Blume–Capel model on the checkerboard lattice, with J₁, J₂, J₂′, J₃ and D

The infinite checkerboard lattice consists of the integer points (x, y) with x + y odd, with metric R² = x² + y². Only symmetries that also keep the grid of points with x and y both even count. Each site has a spin S = 0 or ±1, and H = Σ J SᵢSⱼ + Σ D Sᵢ², counting each pair once, with couplings labelled by symmetry class.

class | R² | example | pairs per site
1 | 2 | (1,0) to (0,1) | 2
2 | 4 | (−1,0) to (1,0) | 1
2′ | 4 | (0,1) to (2,1) | 1
3 | 8 | (−1,0) to (1,2) | 2

Bound the ground-state energy per site, E₀, for (J₁, J₂, J₂′, J₃, D) = (3, −1, 1, 1, 4), (3, 1, −1, 1, 4), (12, 6, 3, 2, 12), (5, 2, −2, 2, 1), (4, −2, 3, 2, 1), (8, 2, 1, 3, 4) and (3, 2, 1, 1, 2).

With spatial averages Q = ⟨S²⟩ and C = ⟨SᵢSⱼ⟩, the energy per site is E = 2J₁C₁ + J₂C₂ + J₂′C₂′ + 2J₃C₃ + DQ. An inequality that holds in every state of a small cluster can be averaged over all the cluster's symmetry images. That makes it a linear constraint on these moments in any configuration, periodic or not. Below, a, b, c, … are the values on a cluster's sites, in order, and brackets give the classes of their pairs. Each step adds a constraint that the last optimum violates, and minimizes E again. The steps were picked from a wider search, with the final certificate known.

For (3, −1, 1, 1, 4), E = 4Q + 6C₁ − C₂ + C₂′ + 2C₃. Term by term, E ≥ −10 at the moments (Q, C₁, C₂, C₂′, C₃) = (0, −1, 1, −1, −1).
On the pair a (−1,0), b (1,0) [in class 2], the integer N = a−b has ⟨N⟩ = 0 and ⟨N²⟩ = 2Q − 2C₂, so N(N−1) ≥ 0 gives L₁ = Q − C₂ ≥ 0. It was −1 at the last optimum; now linear programming gives E ≥ −9 at (0, −1, 0, −1, −1).
On (1,0), (0,1) [in class 1], a² + b² + 2ab ≥ 0 in all 3² states, so L₂ = Q + C₁ ≥ 0. It was −1; now E ≥ −6 at (1, −1, 1, −1, −1).
On the straight row a (0,−1), b (1,0), c (2,1) [ab, bc in class 1; ac in 3], a² + 2b² + c² + 3ab + 2ac + 3bc ≥ 0 in all 3³ states, so L₃ = 2Q + 3C₁ + C₃ ≥ 0. It was −2; now E ≥ −2 at (1, −1, 1, −1, 1).
On the square a (1,0), b (0,1), c (2,1), d (1,2), add these lines, whose means follow the arrows:
  a² + b² + c² + d² → 4Q
  2(ab + ac + bd + cd) → 8C₁
  2(ad + bc) → 4C₂′
Over 3⁴ states the least sum is 0, so L₄ = Q + 2C₁ + C₂′ ≥ 0. It was −2; now E ≥ −4/3 at (1, −1/3, 1, −1/3, −1).
On the sites of L₃, ab + ac + bc ≥ −1 in all 3³ states, so L₅ = 1 + 2C₁ + C₃ ≥ 0. It was −2/3; now E ≥ −1 at (1/2, 0, 1/2, −1/2, −1).
On the square a (−1,0), b (1,0), c (−1,2), d (1,2) [ab, cd in 2; ac, bd in 2′; ad, bc in 3], N = b+c−a−d has ⟨N⟩ = 0 and ⟨N²⟩ = 4Q − 4C₂ − 4C₂′ + 4C₃, so N(N−1) ≥ 0 gives L₆ = Q − C₂ − C₂′ + C₃ ≥ 0. It was −1/2; now E ≥ −1/2 at (1/2, 0, 0, −1/2, −1).
On a (2,−1), b (−1,0), c (1,0), d (0,1), e (1,2), add:
  3(a² + c² + d²) + b² → 10Q
  7ac + 6cd + 3de → 16C₁
  −2bc → −2C₂
  2ce → 2C₂′
  6ad + be → 7C₃
  2ae − 2ab → 0, in a further class 4, with R² = 10
Over 3⁵ states the least sum is −1, so L₇ = 1 + 10Q + 16C₁ − 2C₂ + 2C₂′ + 7C₃ ≥ 0. It was −2; now E ≥ −1/4 at (3/4, −1/2, 1/2, 1/4, 0).
The certificate is E + 1/4 = (1/4)L₃ + (3/2)L₄ + (1/8)L₅ + (3/4)L₆ + (1/8)L₇, in which no term is negative. From above, a search of periodic cells suggests S = 0 where y ≡ 1, 5 mod 8; S = −1 for 0, 3, 6; otherwise S = +1 (8-site cell). Per cell SᵢSⱼ sums to −8 over 16, 4 over 8, 2 over 8 and 0 over 16 pairs, which matches the optimum, so E₀ = −1/4.
Relative to the ordering energy (a uniformly random configuration’s energy minus this one’s), 8/3 + 1/4 = 35/12, the gap went 334%, 300%, 197%, 60%, 37%, 26%, 8.6%, 0, and dropping one constraint reopens it to 2.9% (L₃), 34% (L₄), 1.2% (L₅), 5.1% (L₆) or 8.6% (L₇). The simpler choice of S = −1 where x ≡ 1 mod 2; otherwise S = +1 (2-site cell) has moments (1, −1, 1, 1, 1), so the certificate's nonzero term is L₇ = 2, and it lies (1/8)·2 = 1/4 above the lower bound.

For (3, 1, −1, 1, 4), E = 4Q + 6C₁ + C₂ − C₂′ + 2C₃. With L₁ to L₇, E ≥ −2 at (0, 0, −1, 1, 0).
On (0,1), (2,1) [in class 2′], (a−b)(a−b−1) ≥ 0 gives L₈ = Q − C₂′ ≥ 0. It was −1, but (1, −1, −1, 1, 1) still reaches −2.
On the square a (0,−1), b (−1,0), c (1,0), d (0,1), add:
  a² + b² + c² + d² → 4Q
  2(ab + ac + bd + cd) → 8C₁
  2(ad + bc) → 4C₂
Over 3⁴ states the least sum is 0, so L₉ = Q + 2C₁ + C₂ ≥ 0. It was −2; now E ≥ −1/2 at (1/2, 0, −1/2, 0, −1).
On the sites of L₇, add:
  3(a² + c² + d²) + e² → 10Q
  7ac + 6cd + 3bd → 16C₁
  2bc → 2C₂
  −2ce → −2C₂′
  6ad + be → 7C₃
  2ab − 2ae → 0, in class 4
Over 3⁵ states the least sum is −1, so L₁₀ = 1 + 10Q + 16C₁ + 2C₂ − 2C₂′ + 7C₃ ≥ 0. It was −2; now E ≥ −1/4 at (3/4, −1/2, 1/4, 1/2, 0).
The certificate is E + 1/4 = (1/4)L₃ + (1/8)L₅ + (3/4)L₆ + (3/2)L₉ + (1/8)L₁₀. Take S = 0 where y ≡ 0, 4 mod 8; S = −1 for 1, 3, 6; otherwise S = +1 (8-site cell). Per cell SᵢSⱼ sums to −8 over 16, 2 over 8, 4 over 8 and 0 over 16 pairs, which matches the optimum, so E₀ = −1/4.
Relative to the ordering energy, 8/3 + 1/4 = 35/12, the gap went 60%, 60%, 8.6%, 0, and dropping one constraint reopens it to 1.2% (L₃), 1.2% (L₅), 5.1% (L₆), 34% (L₉) or 8.6% (L₁₀). For general couplings the multipliers are (4J₁ − 5J₂ + 2J₂′ − 8J₃ + D)/4 on L₃, (12J₁ − 5J₂ − 6J₂′ − 8J₃ − 7D)/8 on L₅, (4J₁ − 3J₂ − 6J₂′ − 8J₃ − D)/4 on L₆, (4J₁ − J₂ − 4J₂′ − 8J₃ − D)/2 on L₉ and (3J₂ + 2J₂′ + 8J₃ + D − 4J₁)/8 on L₁₀. Varying J₂ alone, the proof holds for 2/3 ≤ J₂ ≤ 6/5. Below 2/3 the structure is beaten by S = −1 where x ≡ 1 mod 2; otherwise S = +1 (2-site cell), with moments (1, −1, 1, 1, 1). Above 6/5 it is beaten by S = −1 at (1,0), (0,1), (2,1), (1,2); otherwise S = +1, with periods (4,0), (0,4) (8-site 2×2 cell), with moments (1, 0, −1, 1, −1).

For (12, 6, 3, 2, 12), E = 12Q + 24C₁ + 6C₂ + 3C₂′ + 4C₃. With L₁ to L₁₀, E ≥ −11/5 at (3/5, 0, −3/5, −3/5, −1).
On the centred square a (0,−1), b (2,−1), c (1,0), d (0,1), e (2,1), add:
  6c² + a² + b² + d² + e² → 10Q
  5(ac + bc + cd + ce) → 20C₁
  2(ad + be) → 4C₂
  2(ab + de) → 4C₂′
  2(ae + bd) → 4C₃
Over 3⁵ states the least sum is 0, so L₁₁ = 5Q + 10C₁ + 2C₂ + 2C₂′ + 2C₃ ≥ 0. It was −7/5; now E ≥ −2/5 at (4/5, −3/5, 2/5, 2/5, 1/5).
On a (0,−1), b (2,−1), c (−1,0), d (1,0), e (0,1), f (2,1), add:
  8d² + 2(a² + e²) + b² + f² → 14Q
  8(ad + de) + 5(bd + df) + 2(ac + ce) → 30C₁
  4ae + 2cd → 6C₂
  ab + ef → 2C₂′
  3(af + be) → 6C₃
Over 3⁶ states the least sum is −2, so L₁₂ = 1 + 7Q + 15C₁ + 3C₂ + C₂′ + 3C₃ ≥ 0. It was −1/5; now E ≥ −1/3 at (2/3, −1/2, 1/3, 1/3, 1/6).
The certificate is E + 1/3 = (1/3)L₃ + (7/3)L₉ + (4/3)L₁₁ + (1/3)L₁₂. Take S = −1 where 5x + y ≡ 1, 3 mod 12; S = +1 for 7, 9; otherwise S = 0 (12-site cell). Per cell SᵢSⱼ sums to −12 over 24, 4 over 12, 4 over 12 and 4 over 24 pairs, which matches the optimum, so E₀ = −1/3.
Relative to the ordering energy, 8 + 1/3 = 25/3, the gap went 22%, 0.80%, 0, and dropping one constraint reopens it to 0.36% (L₃), 29% (L₉), 21% (L₁₁) or 0.80% (L₁₂). For general couplings the multipliers are (4D − 3J₁ − J₂ − J₂′ − J₃)/3 on L₃, J₁ − J₂ − 3J₃ on L₄, (2J₂ + 4D − 3J₁ − J₂′ − 7J₃)/3 on L₉, (2J₂ + 2J₂′ + 5J₃ + D − 3J₁)/3 on L₁₁ and (3J₁ − J₂ − J₂′ − J₃ − 2D)/3 on L₁₂. Varying J₂ alone, the proof holds for 4 ≤ J₂ ≤ 6. Below 4 the structure is beaten by S = −1 where x ≡ 1 mod 2; otherwise S = +1 (2-site cell), with moments (1, −1, 1, 1, 1).

For (5, 2, −2, 2, 1), E = Q + 10C₁ + 2C₂ − 2C₂′ + 4C₃. With L₁ to L₁₂, E ≥ −7 at (1, 0, −1, 1, −1).
The certificate is E + 7 = 3L₅ + 2L₉ + (1 − Q) + 2(1 − C₂′) + (1 + C₃). Take S = −1 at (1,0), (0,1), (2,1), (1,2); otherwise S = +1, with periods (4,0), (0,4) (8-site 2×2 cell). Per cell SᵢSⱼ sums to 0 over 16, −8 over 8, 8 over 8 and −16 over 16 pairs, which matches the optimum, so E₀ = −7.
Relative to the ordering energy, 2/3 + 7 = 23/3, dropping one constraint reopens the gap to 4.1% (L₉). Dropping just L₅ costs nothing. As C₂ = −1 − L₅ + L₉ + (1 − Q) + (1 + C₃), and C₂ ≥ −1 always, any configuration within ε of E₀ has −1 ≤ C₂ ≤ −1 + ε.

For (4, −2, 3, 2, 1), E = Q + 8C₁ − 2C₂ + 3C₂′ + 4C₃. With L₁ to L₁₂, E ≥ −8 at (1, 0, 1, −1, −1).
The certificate is E + 8 = 3L₄ + L₅ + 2(1 − Q) + 2(1 − C₂) + 3(1 + C₃). Take S = −1 at (1,0), (3,0), (0,1), (0,3); otherwise S = +1, with periods (4,0), (0,4) (8-site 2×2 cell). Per cell SᵢSⱼ sums to 0 over 16, 8 over 8, −8 over 8 and −16 over 16 pairs, which matches the optimum, so E₀ = −8.
As C₁ = (1/2)L₅ − (1/2)(1 + C₃), any configuration within ε of E₀ has −(1/6)ε ≤ C₁ ≤ (1/2)ε.

For (8, 2, 1, 3, 4), E = 4Q + 16C₁ + 2C₂ + C₂′ + 6C₃. With L₁ to L₁₂, E ≥ −51/11 at (8/11, 0, −8/11, −1/11, −1).
On the sites of L₃, a² + c² + ab + 2ac + bc ≥ 0 in all 3³ states, so L₁₃ = Q + C₁ + C₃ ≥ 0. It was −3/11; now E ≥ −9/2 at (1, 0, −1, −1/2, −1).
On a (0,−1), b (2,−1), c (−1,0), d (1,0), e (3,0), f (0,1), g (2,1), k (1,2), add:
  4(f² + g²) + 2(c² + d² + e² + k²) + a² + b² → 18Q
  7(cf + eg) + 5(df + dg) + 4(fk + gk) + 3(ad + bd) + 2(ac + be) → 42C₁
  3(cd + de) + 2(af + bg) → 10C₂
  2dk → 2C₂′
  4(ck + ek) + 2(ag + bf) → 12C₃
Over 3⁸ states the least sum is −4, so L₁₄ = 2 + 9Q + 21C₁ + 5C₂ + C₂′ + 6C₃ ≥ 0. It was −1/2; now E ≥ −35/8 at (1, 0, −7/8, −5/8, −1).
On the sites of L₁₁, add:
  2c² + a² + b² + d² + e² → 6Q
  3(ac + bc + cd + ce) → 12C₁
  2(ad + be) → 4C₂
  2(ab + de) → 4C₂′
  2(ae + bd) → 4C₃
Over 3⁵ states the least sum is 0, so L₁₅ = 3Q + 6C₁ + 2C₂ + 2C₂′ + 2C₃ ≥ 0. It was −2; now E ≥ −25/6 at (2/3, −1/3, 1/6, 1/6, −1/3).
The certificate is E + 25/6 = (221/60)L₅ + (1/60)L₁₀ + (4/15)L₁₁ + (7/30)L₁₄ + (2/15)L₁₅. Take S = −1 where y ≡ 0 mod 3; S = +1 for 1; otherwise S = 0 (6-site cell). Per cell SᵢSⱼ sums to −4 over 12, 1 over 6, 1 over 6 and −4 over 12 pairs, which matches the optimum, so E₀ = −25/6.
Relative to the ordering energy, 8/3 + 25/6 = 41/6, the gap went 6.9%, 4.9%, 3.0%, 0, and dropping one constraint reopens it to 21% (L₅), 0.71% (L₁₁), 1.6% (L₁₄) or 3.0% (L₁₅). Dropping just L₁₀ costs nothing. The simpler choice of S = −1 where x ≡ 1 mod 2; otherwise S = +1 (2-site cell) has moments (1, −1, 1, 1, 1), so the certificate's nonzero terms are L₁₀ = 2, L₁₁ = 1, L₁₄ = 2 and L₁₅ = 3, and it lies (1/60)·2 + (4/15)·1 + (7/30)·2 + (2/15)·3 = 7/6 above the lower bound.

For (3, 2, 1, 1, 2), E = 2Q + 6C₁ + 2C₂ + C₂′ + 2C₃. With L₁ to L₁₅, E ≥ −3/2 at (1, 0, −1, 1/2, −1).
On a (0,−1), b (2,−1), c (−1,0), d (1,0), e (0,1), f (2,1), g (1,2), add:
  2(a² + d² + e²) → 6Q
  4(ad + de) + 2(ac + bd + ce + df) → 16C₁
  4ae + 2cd + bf → 7C₂
  2(ab + ef) → 4C₂′
  2(af + be) + cg → 5C₃
  cf − bg → 0, in class 4
Over 3⁷ states the least sum is −2, so L₁₆ = 2 + 6Q + 16C₁ + 7C₂ + 4C₂′ + 5C₃ ≥ 0. It was −2; now E ≥ −23/22 at (9/11, −5/22, −4/11, 1/2, −6/11).
On a (1,−2), b (0,−1), c (2,−1), d (−1,0), e (1,0), f (3,0), g (0,1), k (2,1), l (1,2), add:
  3(d² + f²) + 2(b² + c² + e² + g² + k²) + a² + l² → 18Q
  7(be + ce + eg + ek) + 6(bd + cf + dg + fk) + 3(ab + ac + gl + kl) → 64C₁
  6(bg + ck) + 3(de + ef) → 18C₂
  4(bc + gk) + ae + el → 10C₂′
  4(ad + af + bk + cg + dl + fl) → 24C₃
Over 3⁹ states the least sum is −14, so L₁₇ = 7 + 9Q + 32C₁ + 9C₂ + 5C₂′ + 12C₃ ≥ 0. It was −5/22; now E ≥ −581/569 at (431/569, −125/569, −181/569, 247/569, −289/569).
On a cluster of 9 sites, optimized weights (not listed), checked on all 3⁹ states, give L₁₈ = 13 + 85Q + 196C₁ + 67C₂ + 19C₂′ + 50C₃ ≥ 0. It was −2352/569; now E ≥ −1 at (1, −1/2, 0, 0, 0).
The certificate is E + 1 = (10/73)L₅ + (9/73)L₁₆ + (11/146)L₁₇ + (1/146)L₁₈. Take S = −1 at (1,0), (0,1), (2,1), (1,2); otherwise S = +1, with periods (4,0), (0,4) (8-site 2×2 cell). Per cell SᵢSⱼ sums to 0 over 16, −8 over 8, 8 over 8 and −16 over 16 pairs, and the moments are (1, 0, −1, 1, −1), so E₀ = −1.
Relative to the ordering energy, 4/3 + 1 = 7/3, the gap went 21%, 1.9%, 0.90%, 0, and dropping one constraint reopens it to 6.1% (L₁₆), 0.77% (L₁₇) or 0.90% (L₁₈). Dropping just L₅ costs nothing. The simpler choice of S = −1 where y ≡ 0 mod 3; S = +1 for 1; otherwise S = 0 (6-site cell) has moments (2/3, −1/3, 1/6, 1/6, −1/3), so the certificate's nonzero terms are L₁₆ = 5/6, L₁₇ = 2/3 and L₁₈ = 2, and it lies (9/73)·(5/6) + (11/146)·(2/3) + (1/146)·2 = 1/6 above the lower bound.

The searches whose results were kept took 1 s.